Band bottom of a hexagonal array of antidots with space group P321

A particle in the infinite continuum has H = −∇²/(4π²) + V. The cell is spanned by two unit vectors 120° apart and a perpendicular one of length 1.6. With centres in fractional coordinates, V = 0.6 in balls of radius 0.23 centred at (0, 1/3, 0), (1/3, 0, 0) and (2/3, 2/3, 0); V = 0.6 in balls of radius 0.16 centred at (1/3, 2/3, 1/4) and (2/3, 1/3, 3/4); and V = 0 elsewhere. Bound its least energy E₀.

Bounds are rounded outwards (lower ones down, upper ones up), and each term in a sum's upper bound is rounded up. Percentage widths come from the printed numbers.

The balls fill f = 3×(4π/3)×0.23³/(1.6×√3/2) ≈ 0.110342 and 2×(4π/3)×0.16³/(1.6×√3/2) ≈ 0.024764 of the cell. So ⟨V⟩ ≈ 0.081064, its variance is σ² ≈ 0.04207, and 0 ≤ E₀ ≤ 0.0811. Wave vectors are listed in the reciprocal basis, so exp(2πi G·r) is periodic for integers G = (h, j, l), and |G|² = (4/3)[h² + hj + j² + (75/256)l²]. The ground state is periodic, and every wave but the constant has kinetic energy t = |G|² ≥ 0.390625. Temple's bound is ⟨V⟩ − σ²/(0.390625 − ⟨V⟩) ≥ −0.055, no better than min V. Capping all those t at 0.390625 lowers H to 0.390625 + V minus 0.390625 times the projector on the constant. So E is a lower bound if 0.390625 + V − E is positive, with harmonic mean at least 0.390625. At E = 0.033 that mean is 1/(0.110342/0.957625 + 0.024764/0.957625 + 0.864894/0.357625) ≈ 0.39070.

The Fourier coefficients are V(G) = Σ V f F S, where F = 3(sin x − x cos x)/x³ at x = 2π|G| × radius, and S is the mean of exp(−2πi G·r) over the centres. Let w sum |V(G)|² over a set of equivalent G, so that by Parseval the w total σ². Off the constant, H ≥ t, so by the Schur complement any E below 0.390625 with Σ w/(t − E) ≤ ⟨V⟩ − E is a lower bound. Try E = 0.0488, with F and w calculated from unrounded values:

G | count | t | x | F | S | w | w/(t − 0.0488) ≤
(0, 0, 1) | 2 | 25/64 | 0.90, 0.63 | 0.921, 0.961 | 1, 0 | 0.007432 | 0.02175
(1, 0, 0) | 6 | 4/3 | 1.67, 1.16 | 0.748, 0.872 | 0, −0.5 | 0.000252 | 0.00020
(0, 0, 2) | 2 | 1.5625 | 1.81, 1.26 | 0.710, 0.851 | 1, −1 | 0.002357 | 0.00156
(1, 0, 1) | 6 | 331/192 | 1.90, 1.32 | 0.683, 0.836 | 0, −0.866 | 0.000695 | 0.00042
(0, 1, 1) | 6 | 331/192 | 1.90, 1.32 | 0.683, 0.836 | 0, 0.866 | 0.000695 | 0.00042
(1, 0, 2) | 6 | 139/48 | 2.46, 1.71 | 0.512, 0.736 | 0, 0.5 | 0.000180 | 0.00007
(0, 1, 2) | 6 | 139/48 | 2.46, 1.71 | 0.512, 0.736 | 0, 0.5 | 0.000180 | 0.00007
(0, 0, 3) | 2 | 225/64 | 2.71, 1.88 | 0.434, 0.687 | 1, 0 | 0.00165 | 0.00048

The remaining 0.02863, or 68% of σ², has t ≥ 4 and adds at most 0.00725. The total, 0.03222, is under ⟨V⟩ − E ≥ 0.03226, so E₀ ≥ 0.0488, which beats 0.033.

Now keep all waves below t = Λ, and write [g] for a function's matrix in them. Schur's bound subtracts ([V²] − [V]²)/(Λ − E) from [V]. Capping the kinetic energy at Λ replaces [V] by [1/(Λ + V − E)]⁻¹ − Λ + E, since a positive g is at least [1/g]⁻¹. Either way, E is a lower bound if t plus that matrix has no eigenvalue below E.

waves | Λ | Ritz (upper) | Schur | capped | width/(⟨V⟩ − E₀) | time
1 | 0.391 | 0.082 | −0.022 | 0.033 | 235% | 5 ms
23 | 2.90 | 0.0627 | 0.0559 | 0.0567 | 29% | 9 ms
43 | 4.39 | 0.0620 | 0.0582 | 0.0585 | 17% | 13 ms
135 | 8.85 | 0.06045 | 0.05956 | 0.05959 | 4.1% | 0.1 s
391 | 52/3 | 0.06024 | 0.05993 | 0.05994 | 1.4% | 0.7 s
989 | 31.1 | 0.06019 | 0.06005 | 0.06005 | 0.67% | 9.4 s

So 0.06005 ≤ E₀ ≤ 0.06019. The table's percentages take ⟨V⟩ − E₀ as 0.020874. From 135 waves on, the width falls about as Λ^−1.4. The Ritz state has kinetic energy 0.016, and 5.3% and 2.0% of its weight in the two sets of balls, which fill 11% and 2.5%.

Second-order perturbation theory has Σw/t ≈ 0.01903 + 0.00019 + 0.00151 + 0.00040 + 0.00040 + 0.00006 + 0.00006 + 0.00047, plus at most 0.00716. Its energy, in [0.0517, 0.0590], is provably too low.

At other strengths:

V scaled by | ⟨V⟩ | capped, one wave | E₀ from 391 waves
−1 | −0.0811 | −0.3112 | [−0.11269, −0.11193]
0.25 | 0.0203 | 0.0150 | [0.01870, 0.01874]
1 | 0.0811 | 0.0330 | [0.05994, 0.06024]
4 | 0.3243 | 0.0461 | [0.1291, 0.1310]